Ground-state bootstrap of a star of double wells

On the whole of ℝ⁴, with ħ = 1, H = ½(p_x² + p_y² + p_z² + p_w²) + V and
  V = −(x² + y² + z² + w²) + 0.5(x⁴ + y⁴ + z⁴ + w⁴) + 0.25(x − z)² + [(x − w)⁴ + (x − y)⁴].
Bound the ground energy E₀ on both sides.

Bounds, including derived ones, are rounded outwards (lower ones down, upper ones up). Widths and growth factors come from the printed numbers.

Expanded, V = 2.5x⁴ − 4x³y − 4x³w + 6x²y² + 6x²w² − 4xy³ − 4xw³ + 1.5y⁴ + 0.5z⁴ + 1.5w⁴ − 0.75x² − 0.5xz − y² − 0.75z² − w². The ground state is invariant under (x, y, z, w) → (−x, −y, −z, −w) and (y, w) → (w, y). The partial derivatives of V are
  V_x = 10x³ − 12x²y − 12x²w + 12xy² + 12xw² − 4y³ − 4w³ − 1.5x − 0.5z
  V_y = −4x³ + 12x²y − 12xy² + 6y³ − 2y
  V_z = 2z³ − 0.5x − 1.5z
  V_w = −4x³ + 12x²w − 12xw² + 6w³ − 2w
Stationarity, ⟨[H, O]⟩ = 0, gives
  O = xp_x: ⟨p_x²⟩ = 10⟨x⁴⟩ − 12⟨x³y⟩ − 12⟨x³w⟩ + 12⟨x²y²⟩ + 12⟨x²w²⟩ − 4⟨xy³⟩ − 4⟨xw³⟩ − 1.5⟨x²⟩ − 0.5⟨xz⟩
  O = yp_y: ⟨p_y²⟩ = −4⟨x³y⟩ + 12⟨x²y²⟩ − 12⟨xy³⟩ + 6⟨y⁴⟩ − 2⟨y²⟩
  O = zp_z: ⟨p_z²⟩ = 2⟨z⁴⟩ − 0.5⟨xz⟩ − 1.5⟨z²⟩
  O = xp_y − yp_x: −4⟨x⁴⟩ + 2⟨x³y⟩ + 12⟨x²yw⟩ − 6⟨xy³⟩ − 12⟨xyw²⟩ + 4⟨y⁴⟩ + 4⟨yw³⟩ − 0.5⟨xy⟩ + 0.5⟨yz⟩ = 0
  O = xp_z − zp_x: −10⟨x³z⟩ + 12⟨x²yz⟩ + 12⟨x²zw⟩ − 12⟨xy²z⟩ + 2⟨xz³⟩ − 12⟨xzw²⟩ + 4⟨y³z⟩ + 4⟨zw³⟩ − 0.5⟨x²⟩ + 0.5⟨z²⟩ = 0
  O = xp_w − wp_x: −4⟨x⁴⟩ + 2⟨x³w⟩ + 12⟨x²yw⟩ − 12⟨xy²w⟩ − 6⟨xw³⟩ + 4⟨y³w⟩ + 4⟨w⁴⟩ − 0.5⟨xw⟩ + 0.5⟨zw⟩ = 0
So E₀ = ⟨ε⟩, with ε = 7.5x⁴ − 12x³y − 12x³w + 18x²y² + 18x²w² − 12xy³ − 12xw³ + 4.5y⁴ + 1.5z⁴ + 4.5w⁴ − 1.5x² − xz − 2y² − 1.5z² − 2w².

Every state has ⟨O†O⟩ ≥ 0, and the ground state also has ⟨O†[H, O]⟩ ≥ 0, as O cannot lower its energy. For O = ∂_x + W, with a polynomial W, these are ⟨P⟩ ≥ 0 and ⟨N⟩ ≥ 0, where
  P = xV_x + W² − W_x, N = ½V_xx − 2WV_x + 0.5|∇W|², and likewise in the other variables.

From below:
  O = ∂_x + 2x − 0.8y − 0.2z − 0.8w: P₁ = 10x⁴ − 12x³y − 12x³w + 12x²y² + 12x²w² − 4xy³ − 4xw³ + 2.5x² − 3.2xy − 1.3xz − 3.2xw + 0.64y² + 0.32yz + 1.28yw + 0.04z² + 0.32zw + 0.64w² − 2
  O = ∂_y − 0.8x + 1.3y − 0.1z − 0.3w: P₂ = −4x³y + 12x²y² − 12xy³ + 6y⁴ + 0.64x² − 2.08xy + 0.16xz + 0.48xw − 0.31y² − 0.26yz − 0.78yw + 0.01z² + 0.06zw + 0.09w² − 1.3
  O = ∂_z − 0.2x − 0.1y + 0.7z − 0.1w: P₃ = 2z⁴ + 0.04x² + 0.04xy − 0.78xz + 0.04xw + 0.01y² − 0.14yz + 0.02yw − 1.01z² − 0.14zw + 0.01w² − 0.7
  O = ∂_w − 0.8x − 0.3y − 0.1z + 1.3w: P₄ = −4x³w + 12x²w² − 12xw³ + 6w⁴ + 0.64x² + 0.48xy + 0.16xz − 2.08xw + 0.09y² + 0.06yz − 0.78yw + 0.01z² − 0.26zw − 0.31w² − 1.3
  ε − 0.5P₁ − 0.5P₂ − 0.5P₃ − 0.5P₄ = 2.5x⁴ − 4x³y − 4x³w + 6x²y² + 6x²w² − 4xy³ − 4xw³ + 1.5y⁴ + 0.5z⁴ + 1.5w⁴ − 3.41x² + 2.38xy − 0.12xz + 2.38xw − 2.215y² + 0.01yz + 0.13yw − 1.025z² + 0.01zw − 2.215w² + 2.65
This is 0.3 plus a sum of squares, whose exact Gram matrix has size 11.
Hence E₀ ≥ 0.3.

From above:
  O = ∂_x + 4.1x − 0.3y − 0.3w: N₅ = −82x⁴ + 104.4x³y + 104.4x³w − 105.6x²y² − 14.4x²yw − 105.6x²w² + 40xy³ + 7.2xy²w + 7.2xyw² + 40xw³ − 2.4y⁴ − 2.4y³w − 2.4yw³ − 2.4w⁴ + 27.3x² − 12.9xy + 4.1xz − 12.9xw + 6y² − 0.3yz − 0.3zw + 6w² + 7.745
  O = ∂_y − 0.3x + 3.1y − 0.2w: N₆ = −2.4x⁴ + 32x³y − 1.6x³w − 81.6x²y² + 4.8x²yw + 78xy³ − 4.8xy²w − 37.2y⁴ + 2.4y³w + 6x² − 13.2xy + 21.4y² − 0.8yw + 3.87
  O = ∂_z + 2.4z: N₇ = −9.6z⁴ + 2.4xz + 10.2z² + 2.13
  O = ∂_w − 0.3x − 0.2y + 3.1w: N₈ = −2.4x⁴ − 1.6x³y + 32x³w + 4.8x²yw − 81.6x²w² − 4.8xyw² + 78xw³ + 2.4yw³ − 37.2w⁴ + 6x² − 13.2xw − 0.8yw + 21.4w² + 3.87
  −ε − 0.11N₅ − 0.15N₆ − 0.17N₇ − 0.15N₈ = 2.24x⁴ − 4.044x³y − 4.044x³w + 5.856x²y² + 0.144x²yw + 5.856x²w² − 4.1xy³ − 0.072xy²w − 0.072xyw² − 4.1xw³ + 1.344y⁴ − 0.096y³w − 0.096yw³ + 0.132z⁴ + 1.344w⁴ − 3.303x² + 3.399xy + 0.141xz + 3.399xw − 1.87y² + 0.033yz + 0.24yw − 0.234z² + 0.033zw − 1.87w² − 2.37505
This is −4 plus a sum of squares, whose exact Gram matrix has size 11.
Hence E₀ ≤ 4.

Give weight 1 to x, y, z and w and weight 2 to each momentum. Both conditions, for all O up to a total weight, and stationarity, for products of two such O, form a semidefinite program in the moments. Its least and greatest ⟨H⟩ bound E₀, and its duals are checked exactly. The width between the bounds is relative to the zero-point energy, E₀ − min V ≈ 3.90.

constraints | free moments | lower | upper | width | seconds
⟨V⟩ with position moments only | 29 | −2.0001 | none | — | 0.04
weight 2, without ⟨O†[H, O]⟩ ≥ 0 | 26 | 0.41 | none | — | 0.05
weight 2 (19 operators) | 26 | 0.41 | 3.37 | 0.76 | 0.08
weight 3 (55 operators) | 88 | 1.859 | 2.21 | 0.090 | 0.7
weight 4 (140 operators) | 228 | 1.89558 | 1.945 | 0.013 | 20

Trial states give E₀ ≤ 2.38 (Hartree product) and E₀ ≤ 1.89633 (15 oscillator states a variable). The bootstrap's upper bound passes the first at weight 3.

With constraints left out at weight 3, each bound's distance from the opposite end of the best interval, [1.89558, 1.89633], grows by the factor in brackets:

restriction | lower | upper
no O above weight 2 mixes variables | 1.48 (×11) | 2.64 (×2.4)
⟨O†[H, O]⟩ ≥ 0 only to weight 2, stationarity kept | 0.41 (×40) | 3.37 (×4.7)
⟨O†O⟩ only to weight 2 | 0.41 (×40) | 3.35 (×4.6)
no O of weight 3 acts on y or w | 0.91 (×26) | 3.10 (×3.8)
no O of weight 3 acts on z | 1.48 (×11) | 2.38 (×1.5)

The same constraints bound other means. The further columns are uncertified.

mean of | certified at weight 3 | a loose optimum at weight 2, without ⟨O†[H, O]⟩ ≥ 0 | Hartree product state
x² | [0.34, 0.61] | 0.7182 | 0.55
y² | [0.39, 0.65] | 0.84 | 0.61
z² | [0.46, 0.68] | 1.02 | 0.58
xy | [0.19, 0.47] | 0.56 | 0.39
zw | [−0.02, 0.32] | 0.42 | 0.20
yw | [0.13, 0.43] | 0.53 | 0.39
x⁴ | [0.33, 0.75] | 1.053 | 0.58
p_x² | [1.26, 1.47] | 1.02 | 1.61

The loose optimum has ⟨x⁴⟩/⟨x²⟩² = 2.04, while the true ratio is in [0.8, 6.5]. The covariance of x and y is in [0.19, 0.47], so they are correlated. The variance of y is at least 0.39, so the dipole sum rule makes its polarizability at least 4 × 0.39² ≥ 0.608.